The hyperfine ground state of an organic radical with 14 nuclei

A spin 1/2, S₁, has H = Σ A S₁·I (model values, MHz) with 4 × ¹⁹F (I = 1/2, A = 60), 1 × ¹H (I = 1/2, A = 5), 2 × ¹⁴N (I = 1, A = 1), 2 × ¹⁹F (I = 1/2, A = −2), 3 × ¹⁹F (I = 1/2, A = −4) and 2 × ¹H (I = 1/2, A = −24). Bound the lowest energy E₀.

Bounds are rounded outwards (lower ones down, upper ones up), term by term in the sums for δ. Errors come from the printed bounds.

E₀ is at least the sum of the minima of H's parts, and for spins a ≤ b a dot product lies between −a(b+1) and ab. Nucleus by nucleus, E₀ ≥ −4×60×(1/2)×(1/2 + 1) − 5×(1/2)×(1/2 + 1) − 2×1×(1/2)×(1 + 1) − 2×2×(1/2)×(1/2) − 3×4×(1/2)×(1/2) − 2×24×(1/2)×(1/2) = −201.75.

Call the groups' total spins S₂ to S₇. A star of bonds has no sign problem, so by Perron–Frobenius the ground state has each at its largest size, K = 4×1/2 = 2 for S₂, 1/2 for S₃, 2×1 = 2 for S₄, 2×1/2 = 1 for S₅, 3×1/2 = 3/2 for S₆ and 2×1/2 = 1 for S₇. Lieb–Mattis gives its total spin, S = |2 + 1/2 + 2 − 1 − 3/2 − 1 − 1/2| = 1/2. The collinear state gives E₀ ≤ −(1/2)×(60×2 + 5×1/2 + 1×2 + 2×1 + 4×3/2 + 24×1) = −78.25, and group by group E₀ ≥ −60×(1/2)×(2 + 1) − 5×(1/2)×(1/2 + 1) − 1×(1/2)×(2 + 1) − 2×(1/2)×1 − 4×(1/2)×(3/2) − 24×(1/2)×1 = −111.25.

Slice the couplings into nested layers, each with one coupling to a sum of spins S(…):
  55 S₁·S₂ ≥ −55×(1/2)×(2 + 1) = −82.5
  4 S₁·S(2,3) ≥ −4×(1/2)×(5/2 + 1) = −7
  S₁·S(2,3,4) ≥ −1×(1/2)×(9/2 + 1) = −2.75
  −2 S₁·S₅ ≥ −2×(1/2)×1 = −1
  −4 S₁·S₆ ≥ −4×(1/2)×(3/2) = −3
  −24 S₁·S₇ ≥ −24×(1/2)×1 = −12
So E₀ ≥ −108.25.

The negative couplings give at least −16, and the positive ones can be treated better. For spin 1/2 and A > 0 the ground state has every group up and the central spin down, mixed with single flip-flops. Its energy is −ΣAK/2 − δ, where the secular equation reads δ = Σ A²K/(2ΣAK + 2δ − A). Here 2ΣAK = 249 and A²K = 60²×2 = 7200, 5²×1/2 = 12.5, 1²×2 = 2. The right side falls with δ, so upper and lower bounds alternate, starting from half the largest A:
  δ ≤ 30 gives δ ≥ 7200/249 + 12.5/304 + 2/308 ≥ 28.91 + 0.04 + 0.006 = 28.956
  δ ≥ 28.956 gives δ ≤ 7200/246.912 + 12.5/301.912 + 2/305.912 ≤ 29.17 + 0.05 + 0.007 = 29.227
So E₀ ≥ −16 − (249/4 + 29.227) = −107.477.

From above, couple spins of sizes a and b to c (a ⊗ b → c), step by step. In a coupled state Sᵢ acts as gᵢS(X) (projection theorem), with g = 1 at first. Joining X to Y adds the energy G times the product S(X)·S(Y), where G = Σ A gᵢgⱼ over the bonds between them:
  Align S(1,7) to 3/2: g = 1/3 for spin 1/2 and 2/3 for spin 1, inner bonds −24×0.5 = −12.
  Align S(5,6) to 5/2: g = 2/5 for spin 1 and 3/5 for spin 3/2.
  S(1,7) with S₂, 3/2 ⊗ 2 → 1/2: product (0.75 − 3.75 − 6)/2 = −4.5, G = 60×(1/3) = 20, energy −90; g scales by (3.75 − 4.5)/0.75 = −1 and 2.
  S(1,2,7) with S(5,6), 1/2 ⊗ 5/2 → 2: product (6 − 0.75 − 8.75)/2 = −1.75, G = −2×(−1/3)×(2/5) − 4×(−1/3)×(3/5) = 16/15, energy −28/15; g scales by (0.75 − 1.75)/6 = −1/6 and 7/6.
  S(1,2,5,6,7) with S₃, 2 ⊗ 1/2 → 3/2: product (3.75 − 6 − 0.75)/2 = −1.5, G = 5×(1/18) = 5/18, energy −5/12; g scales by (6 − 1.5)/3.75 = 6/5 and −1/5.
  S(1,2,3,5,6,7) with S₄, 3/2 ⊗ 2 → 1/2: product (0.75 − 3.75 − 6)/2 = −4.5, G = 1×(1/15) = 1/15, energy −0.3.
So E₀ ≤ −12 − 90 − 28/15 − 5/12 − 0.3 = −1255/12, with S = 1/2.

Diagonalizing 512 states certifies −105.68 ≤ E₀ ≤ −105.67 MHz. Measured from the upper end, and relative to the 27.42 that it gains below the collinear state, the errors are 350% for nuclei, 20% for groups, 9.4% for layers, 6.6% for δ and 4.0% for the coupled state. At total Sᶻ = 1/2, ⟨Sᶻ⟩ ≈ −0.083 for S₁, 0.432 for S₂, 0.154 for S₃, 0.982 for S₄, −0.321 for S₅, −0.452 for S₆ and −0.211 for S₇, which add up to it apart from rounding.